The saturation field of the spin-½ Heisenberg bond-alternating diamond chain

Each cell n ∈ ℤ has spins aₙ, bₙ and cₙ of length ½ (ħ = 1), and

H = H₀ − h Sᶻ_total, with H₀ = Σₙ [aₙ·bₙ + aₙ·cₙ − bₙ·aₙ₊₁ − cₙ·aₙ₊₁ + 0.5 bₙ·cₙ].

Bracket h_sat, the least h at which the polarized state is a ground state.

Bounds are rounded outwards (lower ones down, upper ones up), but values after ≈ are rounded to the nearest.

The polarized state has ⟨H₀⟩ = 2 × 1/4 − 2 × 1/4 + 0.5 × 1/4 = 0.125 per cell. A magnon (one spin lowered by a step) of momentum k costs an eigenvalue of h + T, where the Hermitian matrix T has

T_aa = 0, T_bb = −0.25, T_cc = −0.25, T_ab = 0.5 − 0.5 e^(−ik), T_ac = 0.5 − 0.5 e^(−ik), T_bc = 0.25.

With u = cos k, det(h + T) = (h − 0.5)(h² + u − 1). This is h²(h − 0.5) at k = 0 and (h² − 2)(h − 0.5) at k = π. Over all k, the largest root in h occurs at k = π. Below it a magnon lowers the energy, so h_sat ≥ h₁ = √2 ≈ 1.41421.

For each spin let ν = ½ − Sᶻ and β = S⁺. Then, summing the quadratic form over sites, H = const + β†(h + T)β + V, with

V = Σₙ [ν(aₙ)ν(bₙ) + ν(aₙ)ν(cₙ) − ν(bₙ)ν(aₙ₊₁) − ν(cₙ)ν(aₙ₊₁) + 0.5 ν(bₙ)ν(cₙ)].

Magnons attract through ν(bₙ)ν(aₙ₊₁) and ν(cₙ)ν(aₙ₊₁), so h₁ might not suffice.

From above, H is the sum of the translates of

K = a₁·b₁ + a₁·c₁ − b₁·a₂ − c₁·a₂ + (1/2) b₁·c₁ − h[(1/2) (aᶻ₁ + aᶻ₂) + bᶻ₁ + cᶻ₁],

whose polarized state lies below all its states with 1, 2, 3 and 4 magnons beyond h ≈ 2.4495, 1.000, 0.600 and 0.000, so h_sat ≤ 2.450. Adding to K the best terms that cancel between translates gives 1.41422.

So 1.41421 ≤ h_sat ≤ 1.41422, which is within 0.00001 of h₁. The upper bound comes from K with the best terms added, by a separate certificate that is not printed.

With coupling g on bₙ·cₙ, the cluster a₁…c₂ confirms each h₁ as h_sat to 0.00001:

g | h₁ | reached at
0.25 | √2 ≈ 1.4142 | k = π
0.75 | √2 ≈ 1.4142 | k = π
1 | √2 ≈ 1.4142 | k = π
1.5 | 1.5 | every k
2 | 2 | every k